The Ising ferromagnet in a field on a two-dimensional net with coordination 3, 4 and 7, from its Lee–Yang zeros

The infinite net has sites A, B and C in each cell (r₁,r₂). The bonds are A–A(1,0), A–B, A–B(−1,0), A–C, A–C(−1,0), A–C(0,−1), B–C and their translates, where a bare letter means cell 0. Relative to all spins up, each bond of unlike spins has weight u = e^(−2βJ) = 3/5, and each down spin z = e^(−2βh) = 1/2. Bound p = lim (ln Z)/N per site.

Bounds are rounded outwards (lower ones down, upper ones up), and the table's gaps come from the printed numbers.

By Lee and Yang all zeros lie at z = e^(iθ), so p is the mean of g(x) = ½ ln(1/4 + (1/2)x) over x = 2 − 2cos θ in [0, 4], and g's derivatives alternate in sign. The cluster expansion p = Σ bₖzᵏ gives cₖ = ⟨cos kθ⟩ = −k bₖ, and then ⟨x⟩ = 2 − 2c₁, ⟨x²⟩ = 6 − 8c₁ + 2c₂, and so on.

A cell has one site of coordination 3, one site of coordination 4 and one site of coordination 7, seven bonds, four triangles and three four-rings. Expanding the density of down spins on Weitz's tree of self-avoiding walks gives, per cell of three sites:
3b₁ = u³ + u⁴ + u⁷, so c₁ ≈ −0.1245
3b₂ = u⁵ − (1/2)u⁶ − u⁷ + (3/2)u⁸ + 3u⁹ − 2u¹⁰ − 3u¹¹ + u¹² − (3/2)u¹⁴, so c₂ ≈ −0.03993
3b₃ = u⁸ + (1/3)u⁹ + 6u¹⁰ + u¹¹ − (44/3)u¹² − 4u¹³ + 15u¹⁴ − 3u¹⁵ − 18u¹⁶ + 7u¹⁷ + 11u¹⁸ − 4u¹⁹ + (10/3)u²¹, so c₃ ≈ −0.03031
3b₄ = 3u⁹ + (7/2)u¹⁰ − (1/4)u¹² − 11u¹³ − (51/2)u¹⁴ + 27u¹⁵ + (183/4)u¹⁶ − 83u¹⁷ − (133/2)u¹⁸ + 128u¹⁹ + 66u²⁰ − 115u²¹ − (5/2)u²² + 93u²³ − (55/2)u²⁴ − 42u²⁵ + 15u²⁶ − (35/4)u²⁸, so c₄ ≈ −0.03928
3b₅ = u⁹ + 2u¹⁰ + 8u¹¹ − 2u¹² − 21u¹³ + 3u¹⁴ + (56/5)u¹⁵ − 21u¹⁶ + 38u¹⁷ − 28u¹⁸ − 298u¹⁹ + (676/5)u²⁰ + 722u²¹ − 277u²² − 907u²³ + 641u²⁴ + 869u²⁵ − 881u²⁶ − 579u²⁷ + 716u²⁸ + 75u²⁹ − 451u³⁰ + 112u³¹ + 163u³² − 56u³³ + (126/5)u³⁵, so c₅ ≈ −0.03386
The next cₖ are about −0.0305, −0.0285, −0.0257.

For k = 0, 1, …, the moments mₖ = ⟨xᵏ⟩ begin 1, 175708/78125, then about 6.91640, 23.3174, 82.1180, 296.731. The means of (4 − x)xᵏ begin 136792/78125, then about 2.07985, 4.34815, 11.1518, 31.7413. These means, and the rules and series below, use the unrounded cₖ.

A Gauss, Radau or Lobatto rule replaces the spectrum by a few weighted nodes with the same moments up to order K, fixing none, one or both ends of x's range as nodes. The others are the roots of a polynomial that is orthogonal under the weight which vanishes at those ends. The rule integrates a Hermite interpolant of g, whose remainder has one sign, so rules with a node at 0 give lower bounds and the others upper bounds.
K = 1: Lobatto gives 0.4377 g(0) + 0.5623 g(4) ≈ −0.3034 + 0.2280, so p ≥ −0.076.
   Gauss gives g(2.249), so p ≤ 0.160.
K = 2: Radau gives 0.2687 g(0) + 0.7313 g(3.075) ≈ −0.186 + 0.212, so p ≥ 0.026.
   Radau gives 0.6226 g(1.188) + 0.3774 g(4) ≈ −0.0528 + 0.1530, so p ≤ 0.101.
K = 3: Lobatto gives 0.18902 g(0) + 0.52103 g(2.0906) + 0.28995 g(4) ≈ −0.13102 + 0.06741 + 0.11756, so p ≥ 0.053.
   Gauss, from the roots of x² − 4.1774x + 2.4788, gives 0.4416 g(0.7162) + 0.5584 g(3.461) ≈ −0.110 + 0.191, so p ≤ 0.081.
K = 4: Radau, from the roots of x² − 5.084x + 5.267, gives 0.1422 g(0) + 0.3975 g(1.449) + 0.4603 g(3.635) ≈ −0.099 − 0.005 + 0.167, so p ≥ 0.063.
   Radau, from the roots of x² − 3.18855x + 1.30420, gives 0.339756 g(0.48184) + 0.429618 g(2.7067) + 0.230626 g(4) ≈ −0.12086 + 0.10141 + 0.09351, so p ≤ 0.075.

Gaps are relative to the last row's midpoint, p ≈ 0.0695.
K | p ≥ | p ≤ | gap/p
5 | 0.0670 | 0.0714 | 6.3%
6 | 0.0684 | 0.0703 | 2.7%
7 | 0.06902 | 0.06983 | 1.2%
8 | 0.06927 | 0.06964 | 0.53%
These rules and 8 exact moments took 1 s. Up to K = 1 the lower rules don't beat the trivial p ≥ 0. The cluster expansion begins with about 0.062266 + 0.0049908 + 0.0012629 + 0.00061382 ≈ 0.06913. Over a range of z, until the bounds grow wide, K = 8 gives:
z | p ≥ | p ≤
1/10 | 0.012663 | 0.012664
1/4 | 0.032584 | 0.032586
1/2 | 0.06927 | 0.06964
3/4 | 0.108 | 0.121

The magnetization is M = ⟨(3/4)/(1/4 + (1/2)x)⟩. That function's derivatives have the opposite signs, so the K = 8 rules swap sides and give 0.8364 ≤ M ≤ 0.8427. Using only |cₖ| ≤ 1 beyond order 8 would leave a gap of 0.00079 in p, 2.1 times the one in the row K = 8.